Gap between bands −2 and −1 in the continuum model of graphene twisted by 1°

Write wave vectors in the basis of two unit moiré reciprocal vectors, the second 60° anticlockwise of the first, so that G has integer entries and K = (1/3, 1/3). In one valley and in meV, layer 1 has 300 σ·p with p = k + G + K, and layer 2 has 300 σ·p with p = k + G − K. Tunnelling from 2 to 1 is T = Σ (70 + 120 σ·n) exp(iq·r), over q = (−1/3, −1/3), (2/3, −1/3), (−1/3, 2/3), where n is q's direction turned anticlockwise by 90°. Number the bands in order as …, −1, 1, …, continuing from the bare cones. Bound Δ = min E₋₁(k) − max E₋₂(k).

Bounds, including those on ‖W‖ and |k| below, are rounded outwards (lower ones down, upper ones up). Percentages and bounds on Δ come from the printed numbers.

T is 70 times one sum of three phases on its diagonal, and 120 times two others off it, and the three sums' squared sizes add up to 9. So W, which is all of H but the kinetic term, has ‖W‖ ≤ 3√(70² + 120²) ≤ 417.

H has no lowest level, so a truncated matrix A gives no bound by itself. In the window |E| < 110, and for |k| ≤ 0.578, an omitted wave keeps a margin d = 300(|G ± K| − 0.578) − 417 − 110. If every d is positive, the omitted block of H − E has an inverse between ±1/d, even while W is being switched on. So by the Schur complement, with N states kept, bands −2 and −1 lie between levels N/2 − 1 and N/2 of A − R and the same levels of A + R, where R = Σ W|p⟩⟨p|W/d over the omitted states. A bound counts only if it falls inside the window. Where a coarse search puts the edges:

states | least d | E₋₂ at (0, 1/12), in A | certified | E₋₁ at Γ, in A | certified
24 | 300(√(7/3) − 0.578) − 527 ≈ −242 | −35.15 | no bound | −22.67 | no bound
48 | 300(√(13/3) − 0.578) − 527 ≈ −76 | −33.72 | no bound | −21.79 | no bound
108 | 300(√(25/3) − 0.578) − 527 ≈ 166 | −33.76 | [−33.83, −33.68] | −21.37 | [−21.47, −21.28]
168 | 300(√(37/3) − 0.578) − 527 ≈ 353 | −33.756 | [−33.757, −33.755] | −21.372 | [−21.374, −21.371]

In A, E₋₂ is too low with 24 states and too high with 48 states, and E₋₁ is too low with 24 or 48 states. Threefold rotations leave 1/3 of the zone, a polygon with corners Γ = (0, 0), M′ = (1/2, −1/2), M = (0, 1/2), K′ = (2/3, −1/3) and K = (1/3, 1/3).

k | bare cones | E₋₂ | E₋₁
Γ | −173, −173 | [−36.3, −36.2] | [−21.4, −21.3]
M′ | −87, −87 | [−90.6, −90.5] | [−5.5, −5.4]
K | −173, 0 | [−88.1, −88.0] | [−0.1, 0.1]
K′ | −173, 0 | [−88.1, −88.0] | [−0.1, 0.1]

A is affine in k. On a triangle, the top Ritz value of A + R in the centre's states up to band −2 is convex, and so greatest at a corner. Six triangles give E₋₂ ≤ −5.6:

corners | top Ritz value there
Γ, M, (1/6, 1/6) | −5.6, −85.9, −58.8
Γ, (1/4, −1/4), (1/3, −1/6) | −18.7, −45.3, −59.3
Γ, K′, K | −13.9, −67.9, −67.9
(1/6, 1/6), M, K | −59.1, −86.0, −83.2
(1/4, −1/4), M′, (1/3, −1/6) | −50.2, −88.3, −55.3
(1/3, −1/6), M′, K′ | −59.1, −86.0, −83.2

For E₋₁, add to A − R a large multiple of the projector on the centre's states up to band −2. By its rank, the least eigenvalue is still at most the level that bounds E₋₁. That is concave, and so least at a corner. Six triangles give E₋₁ ≥ −33.9:

corners | least eigenvalue there
Γ, M, (1/6, 1/6) | −32.3, −17.9, −9.1
Γ, (1/3, −1/6), K | −33.9, −11.8, −23.5
Γ, M′, (1/3, −1/6) | −32.3, −17.9, −9.1
(1/6, 1/6), M, K | −10.0, −13.6, −4.8
(1/3, −1/6), M′, K′ | −10.0, −13.6, −4.8
(1/3, −1/6), K′, K | −9.9, −14.6, −25.8

Conversely, E₋₂ ≥ −33.622 at about (0, 0.070), found by the bisection below, and E₋₁ ≤ −21.371 at Γ, so Δ ≤ 12.251. The slack is the distance to that, as a share of its size. Now bisect the worst cell repeatedly, each half keeping its parent's bound if that is better.

triangles | max E₋₂ ≤ | min E₋₁ ≥ | Δ ≥ | slack | time
6 + 6 | −5.6 | −33.9 | −28.3 | 331% | 0.5 s
24 + 24 | −33.0 | −23.2 | 9.8 | 20% | 2.5 s
100 + 100 | −33.610 | −21.374 | 12.236 | 0.12% | 11 s

So 12.236 ≤ Δ ≤ 12.251 meV. Discarding the cells whose bounds rule them out puts the maximum within 0.018 of (0, 0.07) and the minimum within 0.0046 of Γ, up to symmetry, so the gap is indirect.